Two unequal rooms joined by one door

The hard box 0 < x < 7, 0 < y < 3 has a thin hard wall at x = 4, open for 0 < y < 1. Bound the lowest levels of the continuum −∇².

Bounds, including those on the lowest level's shift, are rounded outwards (lower ones down, upper ones up). Gaps, percentages and the shift come from the printed numbers.

Without the wall, the first levels are 58π²/441 = 1.298 and 85π²/441 = 1.902. With the door shut, the first is 25π²/144 = 1.713473. At energy E, the mode sin qy with q = mπ/3 has κ = √(q² − E), and with unit value at the wall and zero at both ends, its slope drops there by D = κ(coth 4κ + coth 3κ).

Weinstein's method lowers the levels by relaxing ψ = 0 on the wall to the single condition ∫gψ dy = 0. Take g = 3 on (1, 1.25) and 1 on (1.25, 3), so that G = ∫g sin qy dy = [3 cos(q) − 2 cos(5q/4) − cos(3q)]/q. At E = 1.69:

m | κ | D | G | G²/D ≤
1 | 0.77031i | −13.45 | 1.893 | −0.2664
2 | 1.642 | 3.284 | −0.3667 | 0.0410
3 | 2.860 | 5.720 | −0.186 | 0.0061
4 | 3.982 | 7.964 | −0.8356 | 0.0877
5 | 5.072 | 10.14 | 0.109 | 0.0012
6 | 6.147 | 12.29 | 0.318 | 0.0083
7 | 7.214 | 14.43 | 0.605 | 0.0254
8 | 8.276 | 16.55 | −0.179 | 0.0020
9 | 9.335 | 18.67 | −0.362 | 0.0071
10 | 10.39 | 20.78 | −0.404 | 0.0079

The later terms add at most 0.0190, for a total of at most −0.0607. A negative total means that the constraint removes the one level below E, so λ₁ ≥ 1.69. From above, let ψ solve −∇²ψ = Eψ in each room. Across the door it is piecewise linear, with 0 at the ends and 1 at 0.5. Its transform is F = [4 sin(q/2) − 2 sin(q)]/q². At E = 1.71:

m | κ | D | F | F²D ≤
1 | 0.78318407i | −89.202 | 0.24434 | −5.325
2 | 1.636 | 3.272 | 0.395 | 0.511
3 | 2.8565 | 5.713 | 0.4053 | 0.939
4 | 3.97944 | 7.9589 | 0.29615 | 0.699
5 | 5.070 | 10.14 | 0.136 | 0.188
7 | 7.213 | 14.43 | −0.0695 | 0.070
8 | 8.275 | 16.55 | −0.074 | 0.091
9 | 9.334 | 18.67 | −0.045 | 0.038
10 | 10.39 | 20.78 | −0.016 | 0.006
11 | 11.445 | 22.89 | −0.002 | 0.001

The modes that the table skips have F = 0. The later terms add at most 0.055, for a total of at most −2.727. This has the sign of ∫|∇ψ|² − Eψ², so λ₁ ≤ 1.71. With several functions of each kind the sums become matrices, whose negative eigenvalues count the levels. The first row below starts afresh, with a constant g on each piece of wall and a single hat function in each door, and later rows subdivide these, most finely near the wall's tips.

functions g, ψ | λ₁ | λ₂ | λ₃ | λ₄ | λ₁'s gap/shift | time
1, 1 | 1.684 to 1.707 | 2.128 to 2.177 | 3.40 to 3.54 | 4.50 to 4.97 | 208% | 0.1 s
4, 2 | 1.7001 to 1.7041 | 2.162 to 2.172 | 3.503 to 3.521 | 4.935 to 4.958 | 36% | 0.1 s
7, 5 | 1.70192 to 1.70273 | 2.166 to 2.169 | 3.510 to 3.515 | 4.943 to 4.950 | 7.3% | 0.2 s
14, 12 | 1.702320 to 1.702389 | 2.167 to 2.168 | 3.512 to 3.513 | 4.946 to 4.948 | 0.62% | 0.2 s

The shift of λ₁ from the shut room is 0.01108 to 0.01116, and the table divides by the first. That is 2.7% of what removing the wall would give, with 33% of it open.